The lowest band of a two-dimensional electron in a reversing magnetic field

H = −∂²/∂x² + (−i∂/∂y − A(x))² + V(x) acts in the continuum plane. The field B = A′ is 1 for x < 0, 0 for 0 < x < 1, −1 for 1 < x < 2 and 1 for x > 2, and A(0) = 0. V is 0.5 for 0 < x < 1, and otherwise 0. Enclose E, the bottom of the spectrum.

Bounds are rounded outwards (lower ones down, upper ones up), and the least values of G and the parabolas' minima are rounded down. Gaps come from the printed numbers.

Here A = x, 0, −x + 1 and x − 3 in turn. For ψ = e^(iky)f(x), the potential for f is (A − k)² + V, with lowest level E(k). The commutator of the two velocities gives H ≥ B + V ≥ −1. Keeping some kinetic energy, H ≥ −0.7975∂²/∂x² + 0.45B + V, a potential with steps 0.45, 0.5, −0.45 and 0.45 whose spectrum starts above 0.273.

From above, take f = 45 + 8x − 4x² on −2.5 < x < 4.5, and 0 elsewhere.
x | ∫f² | ∫f′² | ∫Af² | ∫A²f²
−2.5 to 0 | 6625/3 | 2680/3 | −38125/24 | 145625/84
0 to 1 | 34103/15 | 64/3 | 0 | 0
1 to 2 | 34103/15 | 64/3 | −6631/6 | 76043/105
2 to 4.5 | 6625/3 | 2680/3 | −14875/24 | 32125/42
The best k is ⟨A⟩ ≈ −0.36966, with energy 0.2041 + 0.3595 − 0.1366 + 0.1268 (the last from V), so E ≤ 0.554.

At k = −0.3, for any continuous F, expanding ∫(f′ + Ff)² ≥ 0 bounds E(k) by the least of G = F′ − F² + (A + 0.3)² + V.
x | F | G | least
below −1 | −0.14 + 0.8x | 0.8704 + 0.824x + 0.36x² | 0.398
−1 to −0.5 | −0.18 + 0.76x | 0.8176 + 0.8736x + 0.4224x² | 0.366
−0.5 to 0 | −0.24 + 0.64x | 0.6724 + 0.9072x + 0.5904x² | 0.366
0 to 0.5 | −0.24 − 0.12x | 0.4124 − 0.0576x − 0.0144x² | 0.380
0.5 to 1 | −0.26 − 0.08x | 0.4424 − 0.0416x − 0.0064x² | 0.394
1 to 1.5 | −0.78 + 0.44x | 1.5216 − 1.9136x + 0.8064x² | 0.386
1.5 to 2 | −0.66 + 0.36x | 1.6144 − 2.1248x + 0.8704x² | 0.385
2 to 2.5 | −0.74 + 0.4x | 7.1424 − 4.808x + 0.84x² | 0.372
2.5 to 3 | −1.24 + 0.6x | 6.3524 − 3.912x + 0.64x² | 0.376
3 to 3.5 | −1.24 + 0.6x | 6.3524 − 3.912x + 0.64x² | 0.374
above 3.5 | −2.29 + 0.9x | 2.9459 − 1.278x + 0.19x² | 0.800
So E(−0.3) ≥ 0.366, against an uncertified estimate of 0.490.

Outside −3.5 ≤ k ≤ 2.5, |A − k| ≥ 2.5 for 0 ≤ x ≤ 2. Any zero of A − k then has 2.5 magnetic lengths of uniform field on each side. Cut out with Neumann ends, that oscillator starts above 0.98|B|, and the potential is higher everywhere else, so E(k) ≥ 0.98. In between, E(k) − k² is a minimum of functions linear in k, so it's concave and lies above its chords. Fine step potentials bound E(k) at each node:
k | E(k) ≥ | parabola below E back to the last node (rounded) | its minimum
−3.5 | 0.999 | – | –
−2.6 | 0.999 | k² + 6.1000k + 10.0990 | 0.796 at −3.05
−1.7 | 0.993 | k² + 4.2933k + 5.4017 | 0.793 at −2.15
−0.7 | 0.585 | k² + 1.9920k + 1.4894 | 0.497 at −1.00
−0.4 | 0.491 | k² + 0.7867k + 0.6457 | 0.491 at −0.4
−0.3 | 0.490 | k² + 0.6900k + 0.6070 | 0.487 at −0.35
0 | 0.576 | k² + 0.5867k + 0.5760 | 0.489 at −0.29
0.4 | 0.834 | k² + 0.2450k + 0.5760 | 0.576 at 0
1.2 | 0.996 | k² − 1.3975k + 1.2330 | 0.744 at 0.70
2.5 | 0.999 | k² − 3.6977k + 3.9932 | 0.574 at 1.85
The weakest stretch, −0.4 to −0.3, gives E ≥ 0.487.

Finite elements at k = −0.344 give E ≤ 0.488835. Adding nodes where the bound is weakest, with each E(k) bounded to five places:
nodes | weakest k | lower | gap/max abs(B) | seconds
2 | −0.50 | −8.1 | 8.6 | 1
4 | 1.17 | −0.8 | 1.3 | 2
7 | 0.43 | 0.396 | 0.093 | 3
11 | −0.34 | 0.48870 | 1.4e-4 | 4
12 | −0.34 | 0.488789 | 4.6e-5 | 4
With 12 nodes, the parabolas stay above the unrounded upper bound outside [−0.4, −0.3], so any minimizing k lies there.

At k = −0.344, ⟨x⟩ ≈ 1.38, ⟨(A − k)²⟩ ≈ 0.183 and E″ ≈ 1.5, and the regions hold 0.1458, 0.2172, 0.3115 and 0.3255 of the state (uncertified). The band dips at least 0.511 below the bulk Landau level 1.